Sturmian bounds for H₁₂¹¹⁺ as a staggered pentagonal dumbbell

Nucleus 1 (charge 1) is at (0,0,0.6); nucleus 2 (charge 1) is at (0,0,−0.6); nuclei 3–7 (charge 1) are at height z = 1.2, 1.275 from the z axis, at azimuths 0°, 72°, …, 288°; nuclei 8–12 (charge 1) are at height z = −1.2, 1.275 from the z axis, at azimuths 36°, 108°, …, 324°. They are held fixed. An electron in ℝ³, at distances r₁, …, r₁₂ from them, has H = −½Δ − 1/r₁ − … − 1/r₁₂ in atomic units. We enclose its ground energy E.

Bounds are rounded outwards (lower ones down, upper ones up), and the ratios Mv/v up for E's lower bound and down for its upper one. Gaps and percentages of −E come from the printed bounds.

The point group D₅d makes the sites within {1,2} and {3–12} equivalent. The table gives the distances Rᵢⱼ, the potential of the other charges Zⱼ, and ⟨H⟩ (rounded up) in each nucleus's own 1s orbital. Distances, overlaps and matrices are shown rounded, but used unrounded.
site | to 1,2 | to 3–12 | Σ Zⱼ/Rᵢⱼ | 1s energy
1 | 1.2 | 1.41 (×5), 2.21 (×5) | 6.65 | −6.38
3 | 1.41, 2.21 | 1.50 (×2), 2.43 (×2), 2.53 (×2), 3.16 (×2), 3.50 | 5.03 | −5.19
Site 1 gives E ≤ −6.38, and merging all 12 units of charge gives E ≥ −72.

In the inner product of −½Δ + k²/2, k/rᵢ = Σₙ Pᵢₙ/n, where Pᵢₙ projects on the n² Sturmians of shell n about site i (hydrogen orbitals, all with exponent k). So H ≥ −k²/2 exactly when K = Σ ZᵢPᵢₙ/n is at most k (Birman–Schwinger). Past shell N, replacing 1/n by 1/(N+1) raises K and gives a lower bound on E, while replacing it by 0 gives an upper bound. As Σₙ Pᵢₙ = 1, either leaves a finite matrix.

For N = 1, K ≤ 6 + ½Σ ZᵢPᵢ₁, and that sum's nonzero eigenvalues are those of Mᵢⱼ = S(Rᵢⱼ)Zⱼ, with the overlap S(R) = (1+kR)e^(−kR). For a positive v, the top one lies between the least and greatest (Mv)ᵢ/vᵢ (Collatz–Wielandt). At k = 6.6, S(1.2) = 0.0032, S(1.41) = 0.00094, S(1.50) = 0.00055 and the rest are under 0.0005. With v = 1 the greatest ratio is 1.008. So K ≤ 6 + 1.008/2 ≤ 6.6, and E ≥ −21.78.
For the upper bound, K ≥ Σ ZᵢPᵢ₁. At k = 2.03, S(1.2) = 0.301, S(1.41) = 0.221, S(1.50) = 0.193, S(2.21) = 0.062, S(2.43) = 0.043, S(2.53) = 0.036, S(3.16) = 0.012 and S(3.50) = 0.0066. Here are M, with its columns summed over equivalent sites, and a v:
M | 1,2 | 3–12 | v | Mv/v
1 | 1.301 | 1.416 | 5 | 2.150
3 | 0.283 | 1.575 | 3 | 2.047
So K reaches 2.047 ≥ 2.03, and E ≤ −2.06045.

More shells, with k tuned, give these bounds in interval arithmetic. Only functions invariant under D₅d are needed, as the ground state is positive.
N | functions | tail 12/(N+1) | lower | upper | gap/(−E) | time
1 | 2 | 6 | −21.2 | −2.1 | 270% | 20 ms
2 | 7 | 4 | −11.1 | −3.4 | 109% | 20 ms
3 | 16 | 3 | −8.04 | −4.79 | 46% | 10 ms
4 | 30 | 12/5 | −7.32 | −5.91 | 20% | 10 ms
6 | 78 | 12/7 | −7.11 | −6.97 | 2.0% | 20 ms
8 | 162 | 4/3 | −7.088 | −7.062 | 0.37% | 40 ms
12 | 473 | 12/13 | −7.0815 | −7.0743 | 0.10% | 0.2 s
16 | 1040 | 12/17 | −7.0800 | −7.0770 | 0.042% | 1.4 s
20 | 1940 | 4/7 | −7.0796 | −7.0780 | 0.023% | 5.7 s
From N = 12 to 20 the gap falls like N^−2.9. The upper bound passes site 1's −6.38 by N = 6. An uncertified Ritz calculation in 552 Gaussians gives −7.0789.

A cut only misprices the weight beyond it. Here, uncertified, are the N = 20 trial state's weights ⟨Pᵢₙ⟩ in percent, the Gaussians' ⟨1/rᵢ⟩ = −∂E/∂Zᵢ, and the same derivative of the N = 2 lower bound.
site | n=1 | 2 | 3 | 4 | 5 | 6 | n>6 | ⟨1/rᵢ⟩ | at N=2
1 | 25.7 | 34.3 | 24.3 | 12.2 | 2.9 | 0.1 | 0.5 | 1.18 | 2.47
3 | 1.5 | 7.0 | 19.7 | 30.4 | 24.9 | 11.4 | 5.1 | 0.577 | 1.61
So ⟨−½Δ⟩ ≈ −7.079 + 2×1.18 + 10×0.577 ≈ 1.1. Cutting only some sites from 12 shells to 2 drops the lower bound from −7.082 to −10.50 for {3–12} (48% of −E) and −7.158 for {1,2} (1.1%).

Multiplying every length by t, at N = 12, with the nuclear repulsion U ≥ 31.80/t:
t | E | gap/(−E) | E + U at least
0.25 | [−21.2706, −21.2669] | 0.017% | 105
0.5 | [−12.5699, −12.5652] | 0.037% | 51.0
0.75 | [−9.0226, −9.0168] | 0.064% | 33.3
1 | [−7.0815, −7.0743] | 0.10% | 24.7
1.25 | [−5.8532, −5.8442] | 0.15% | 19.5
1.5 | [−5.006, −4.993] | 0.26% | 16.1
2 | [−3.911, −3.891] | 0.51% | 11.9
E rises with t (Lieb–Simon), so each row's lower bound holds out to the next, starting from −72 at t = 0. That keeps E + U above hydrogen's −0.5 for all t ≤ 2.